15 strictly correlated electrons in a dome-shaped dot with a dome-shaped core

In the continuous plane, 15 electrons have a density ρ that is the sum of a part ∝ (1 − r²/4) for r < 2, holding 2, and a part ∝ (1 − r²/100) for r < 10, holding 13. Pairs at distance d repel with w = 1/d. V is the least mean repulsion of any plan, a joint distribution of the 15 positions with density ρ.

Bounds on V and on integrals are rounded outwards (lower ones down, upper ones up), and percentages come from the printed numbers unless stated otherwise. The tangent's constant term is rounded down.

For a closed-form bound, project each position stereographically to a unit vector X in three dimensions, with r = 3.4 on the equator. Then 1/d = cc′/|X − X′| for c² = 6.8/(11.56 + r²). By its tangent in |X − X′|² near 1.45², 1/|X − X′| is at least 0.7064 + 0.328 X·X′. The pair sums are squares of Σc and ΣcX less self-terms, and a mean square is at least the squared mean. With ∫ρc ≥ 7.141, ∫ρc² ≤ 3.764 and |∫ρcX| ≥ 0.21, this gives V ≥ ½[0.7064(7.141² − 3.764) + 0.328(0.21² − 3.764)] ≥ 16.0.

Upper bounds. The mean number N(r) within r is 1, 2, … at r = 0.932, 1.41, 1.98, 2.83, 3.51, 4.10, 4.64, 5.16, 5.66, 6.16, 6.67, 7.21, 7.80, 8.50. Cut ρ into 1500 thin annuli of equal weight, deal them into 100 equally likely configurations, optimize each one's angles and rotate it at random. Placing electrons at N(r) = t, 1 + t, 2 + t, … for 0 < t < 1 gives V ≤ 18.3175, the zigzag t, 2 − t, 2 + t, 4 − t, 4 + t, … gives 18.2616, and annealing the deal gives 18.2443 (7 s).

Lower bounds. Suppose w ≥ g = u(r) + u(r′) + Σ_{l≤L} K_l(r, r′) cos lθ at all radii and mutual angles θ, where each kernel K_l is positive semidefinite. Summed over all pairs and self-pairs, its term is a sum of squared multipole moments, which average at least those of ρ (zero for l > 0). So V ≥ 14∫ρu + ½∬ρρK₀ − ½Σ∫ρK_l(r, r). A semidefinite program finds g in 20 radial splines, and interval arithmetic checks it everywhere, lowering it slightly where needed. Gaps to the best plan are relative to its repulsion:
L | unknowns | V ≥ | gap | time | g at r = r′ = 4.9
0 | 210 | 13.3775 | 27% | 5 s | 0.102
1 | 420 | 16.5928 | 9.1% | 6 s | 0.144 + 0.063 cos θ
2 | 630 | 17.6236 | 3.4% | 7 s | 0.168 + 0.096 cos θ + 0.030 cos 2θ
3 | 840 | 18.0128 | 1.3% | 8 s | 0.184 + 0.119 cos θ + 0.048 cos 2θ + 0.016 cos 3θ
4 | 1050 | 18.1596 | 0.46% | 11 s | 0.194 + 0.135 cos θ + 0.061 cos 2θ + 0.025 cos 3θ + 0.008 cos 4θ
6 | 1470 | 18.2264 | 0.098% | 14 s | 0.203 + 0.150 cos θ + 0.072 cos 2θ + 0.035 cos 3θ + 0.015 cos 4θ + 0.005 cos 5θ + 0.001 cos 6θ
8 | 1890 | 18.2275 | 0.092% | 18 s | 0.203 + 0.151 cos θ + 0.073 cos 2θ + 0.035 cos 3θ + 0.016 cos 4θ + 0.006 cos 5θ + 0.002 cos 6θ
Terms of g under 0.0005 in size are left out.

So 18.2275 ≤ V ≤ 18.2443. What follows is uncertified. In the best plan, multipole fluctuations account for 2% of the unrounded gap (l = 0), 7% (l = 1), 4% (l = 2), 5% (l = 3), 3% (l = 4), 2% (l = 5), 2% (l = 6) and 2% (l = 7). The rest is any other l, w − g on the plan's pairs, and discretization.

The bound's derivative approximates the Kantorovich potential v = δV/δρ; a trap −v would balance the repulsion. The last three columns are averages over the best plan, for an electron at r and for the count within r:
r | N(r) | ρ | v − v(9.4) | r² × outward force | distance to nearest neighbour | count's variance
0.4 | 0.20 | 0.39 | 2.68 | 0.04 | 1.8 | 0.2
0.71 | 0.60 | 0.36 | 2.58 | 0.20 | 1.7 | 0.2
1.5 | 2.20 | 0.22 | 2.21 | 1.08 | 1.9 | 0.4
2.6 | 3.70 | 0.077 | 1.72 | 2.65 | 2.4 | 0.4
3.6 | 5.15 | 0.072 | 1.38 | 4.12 | 3.0 | 0.2
4.5 | 6.73 | 0.066 | 1.11 | 5.65 | 3.5 | 0.3
5.3 | 8.28 | 0.060 | 0.895 | 7.60 | 3.9 | 0.8
6.1 | 9.87 | 0.052 | 0.686 | 9.50 | 4.1 | 1.2
6.8 | 11.24 | 0.044 | 0.514 | 10.92 | 4.2 | 1.4
7.7 | 12.85 | 0.034 | 0.314 | 12.24 | 4.6 | 0.5
8.9 | 14.44 | 0.017 | 0.0852 | 13.60 | 4.9 | 0.7
9.4 | 14.82 | 0.0096 | 0 | 14.05 | 5.1 | 0.2

How closely the rounded series for g follow w at r = r′ = 4.9 (rounded and not yet lowered, they can slightly exceed it):
θ | w | L = 1 | L = 2 | L = 4 | L = 8
15° | 0.782 | 0.205 | 0.287 | 0.399 | 0.446
30° | 0.394 | 0.199 | 0.266 | 0.337 | 0.355
45° | 0.267 | 0.189 | 0.236 | 0.264 | 0.265
60° | 0.204 | 0.176 | 0.201 | 0.202 | 0.204
75° | 0.168 | 0.160 | 0.167 | 0.162 | 0.168
90° | 0.144 | 0.144 | 0.138 | 0.141 | 0.144
105° | 0.129 | 0.128 | 0.117 | 0.128 | 0.128
120° | 0.118 | 0.113 | 0.105 | 0.117 | 0.117
150° | 0.106 | 0.089 | 0.100 | 0.104 | 0.104
180° | 0.102 | 0.081 | 0.102 | 0.103 | 0.102

Each program's dual is a relaxed pair distribution. In any plan 15 + 2⟨Σ_{i<j} cos lθ⟩ is a mean square, but these distributions need to keep it nonnegative only for l ≤ L:
l | L = 1 | L = 2 | L = 4 | L = 8 | plan
1 | 0.1 | 0.3 | 0.1 | 0.1 | 0.05
2 | −186 | 0.3 | 1.1 | 1.2 | 1.0
3 | 54 | −168 | 0.9 | 2.0 | 1.6
4 | 198 | 66 | 9 | 5 | 5
5 | −45 | 30 | −95 | 12 | 7
6 | −142 | 162 | 87 | 5 | 5